Making a bootstrap see the offset charge of a Cooper-pair box with Josephson energy −6 cos φ − cos 3φ

An island has H = 4(n − g)² + V in units of e²/2C, with V = −6 cos φ − cos 3φ and offset charge g = 0.3. The phase has period 2π, and n = −i d/dφ counts Cooper pairs, with no cut-off. Bound the ground energy E₀.

Bounds, including those on ε and the shift, are rounded outwards (lower ones down, upper ones up). Gaps and percentages come from the printed numbers.

The charging energy is 4n² − 2.4n + 0.36. With u = exp(iφ), n − g has the same commutators as n, so squares alone can't prove more than the ground energy at g = 0. But charges are integers, which makes P = n(n − 1) nonnegative.

The bound that ignores the offset is min ε, where ε is the local energy of any exp F at g = 0. Take
  F = 0.89 cos φ + 0.01 cos 3φ
  ∂F = −0.89 sin φ − 0.03 sin 3φ
  ε = −1.586 − 2.44 cos φ + 1.4774 cos 2φ − 0.64 cos 3φ + 0.1068 cos 4φ + 0.0018 cos 6φ
A sum of squares proves ε ≥ −3.09, so E₀ ≥ −3.09. On the charge states −1, 0, 1, 2,
  H = [6.76, −3, 0, −0.5; −3, 0.36, −3, 0; 0, −3, 1.96, −3; −0.5, 0, −3, 11.56],
and the vector (0.32, 1, 0.73, 0.16) gives E₀ ≤ −2.805.

Level L imposes ⟨O†O⟩ ≥ 0 on products of up to L of V's exponentials, or up to L − 1 and one charge, and ⟨O†PO⟩ ≥ 0 on products of up to L − 1. The duals are checked exactly. The gap is the distance to the best upper bound, relative to the shift E₀(g) − E₀(0) ≈ 0.0300.

L | free moments | lower bound without P | with P | gap | seconds
1 | 9 | −3.287 | −3.287 | 14 | 0.02
2 | 26 | −2.911 | −2.895 | 0.55 | 0.04
3 | 44 | −2.90850 | −2.87861 | 0.0052 | 0.1
4 | 62 | −2.90847596 | −2.87845450 | 6.7×10⁻⁶ | 0.4

A trial state with |n| ≤ 30 gives E₀ ≤ −2.87845430. At g = 0, the last bound without P and a similar trial state put E₀(0) in [−2.90847596, −2.90847587], so the shift lies in [0.03002137, 0.03002166]. At level 2 the heaviest term with P is about 0.91 O†PO, with O ≈ 1 − 0.2u − 0.3u⁻¹, rounded to tenths and without any smaller terms.

kept at level 3 (selected cases) | lower bound | part of the full gain
no P | −2.90850 | 0%
only ⟨P⟩ ≥ 0 | −2.90850 | 0%
⟨O†PO⟩ with up to one exponential | −2.89126 | 57.7%
everything | −2.87861 | 100%

The last optimum without P has ⟨n⟩ = g and ⟨n(n − 1)⟩ = 0.15, so ⟨P⟩ ≥ 0 by itself doesn't exclude it.

As the offset varies:

g | E₀, from level 3 and a trial state
0.1 | [−2.90431, −2.90415]
0.2 | [−2.89293, −2.89275]
0.4 | [−2.866748, −2.866710]
0.5 | [−2.862197, −2.862181]